30 spins with all-to-all anisotropic exchange: bounds from sums of squares

30 spins ½ in a fully symmetric state have antiferromagnetic couplings along x and ferromagnetic ones along y, in a field (30, 0, 50). On the 31 states of S = 15, with [S_x, S_y] = iS_z,
H = 2 S_x² − 3 S_y² − 30 S_x − 50 S_z.
Bound the lowest eigenvalue E.

Bounds are rounded outwards (lower ones down, upper ones up). Gaps and percentages come from the printed numbers, unless stated otherwise.

A coherent state along the unit vector n has ⟨S_x²⟩ = 217.5 n_x² + 7.5, so ⟨H⟩ = 435 n_x² − 652.5 n_y² − 450 n_x − 750 n_z − 7.5. At n = (0.21, √0.631, 0.57), E ≤ −922.04. At the unrounded minimum the curvatures of ⟨H⟩/S are 56.107 and 140.95, so harmonic fluctuations would lower its −922.069 by (√140.95 − √56.107)²/4, to −926.869 (uncertified). With m the projection on the unrounded best n, the states m = 14 and 13 lie 98.5 and 193 above m = 15, and |⟨15|H|13⟩| ≈ 30.5. Mixing m ≥ 13 gives E ≤ −926.818, m ≥ 11 gives E ≤ −927.334, m ≥ 7 gives E ≤ −927.472 and m ≥ −1 gives E ≤ −927.484.

Berezin–Lieb. H is an integral over coherent-state projectors, which resolve the identity, of a function found by S_x → 16 n_x and S_x² → 16·16.5 n_x² − 8. So E is at least that function's minimum on the sphere. The function is 528 n_x² − 792 n_y² − 480 n_x − 800 n_z + 8. Adding 792 (n² − 1) and completing squares, E ≥ 8 − 792 − 240²/1320 − 400²/792 ≥ −1029.66.

Real squares. Adding 3 times the Casimir S_x² + S_y² + S_z² = 240 gives H + 720 = 5 S_x² + 3 S_z² − 30 S_x − 50 S_z. Completing each square, E ≥ −720 − 15²/5 − 25²/3 ≥ −973.34. Equality would need the sharp values S_x = 3 and S_z ≈ 8.33, against ΔS_x ΔS_y ≥ |⟨S_z⟩|/2 ≈ 4.165.

Complex squares are positive too, and bring in the commutators:
A = 5.004 S_x + 0.13 iS_y − 14.98, A†A = 25.040016 S_x² + 0.0169 S_y² − 149.91984 S_x − 0.65052 S_z + 224.4004,
B = 3.004 S_z − 0.04 iS_y − 24.935, B†B = 0.0016 S_y² + 9.024016 S_z² − 0.12016 S_x − 149.80948 S_z + 621.754225.
With 3.004 times the Casimir,
H + 720.96 = 5.004 S_x² + 0.004 S_y² + 3.004 S_z² − 30 S_x − 50 S_z = A†A/5.004 + B†B/3.004 + r S_y² − 14.98²/5.004 − 24.935²/3.004,
where r = 0.004 − 0.13²/5.004 − 0.04²/3.004 ≈ 9.0×10⁻⁵ > 0. So E ≥ −720.96 − 14.98²/5.004 − 24.935²/3.004 ≥ −972.78.

Diagonalization gives E ≤ −927.644, which is about 5.58 below the best coherent state's −922.069. Gaps are shares of that 5.58. The ground state's unrounded moments give ⟨A†A/5.004⟩ ≈ 20, ⟨B†B/3.004⟩ ≈ 25 and ⟨r S_y²⟩ ≈ 0.013. The harmonic estimate is too high by 14%. The best sums of squares of polynomials of degree d in the spin give these bounds, beside the (uncertified) moments of their dual solutions. Each row has its own certificate, which isn't printed, so d = 1 can beat the rounded squares above.
d | operators | E ≥ | gap | ⟨S_x²⟩ | ⟨S_y²⟩ | ⟨S_z²⟩ | ⟨S_x⟩ | ⟨S_z⟩ | time
1 | 4 | −972.757 | 808% | 9.08 | 161.98 | 68.94 | 3.00 | 8.30 | 10 ms
2 | 9 | −929.176 | 27% | 13.43 | 138.23 | 88.34 | 3.12 | 8.96 | 40 ms
3 | 16 | −927.815 | 3.1% | 13.84 | 139.00 | 87.16 | 3.11 | 8.90 | 0.1 s
4 | 25 | −927.660 | 0.29% | 13.89 | 139.25 | 86.86 | 3.11 | 8.89 | 0.4 s
exact | – | −927.645 | – | 13.89 | 139.25 | 86.86 | 3.11 | 8.89 | –

For other spins, with the linear terms multiplied by S/15, the energy, that scale and each method's gap are below. The row S = 15 uses the figures above, and the others unrounded ones.
S | E ≤ | scale | Berezin–Lieb | real squares | d = 1 | d = 2
7/2 | −53.00 | 3.66 | 674% | 220% | 208% | 0.46%
15/2 | −233.80 | 4.69 | 1092% | 443% | 432% | 11%
15 | −927.64 | 5.58 | 1828% | 819% | 808% | 27%
30 | −3710.50 | 10.0 | 2008% | 929% | 922% | 15%
60 | −14846.69 | 19.3 | 2060% | 967% | 964% | 7.5%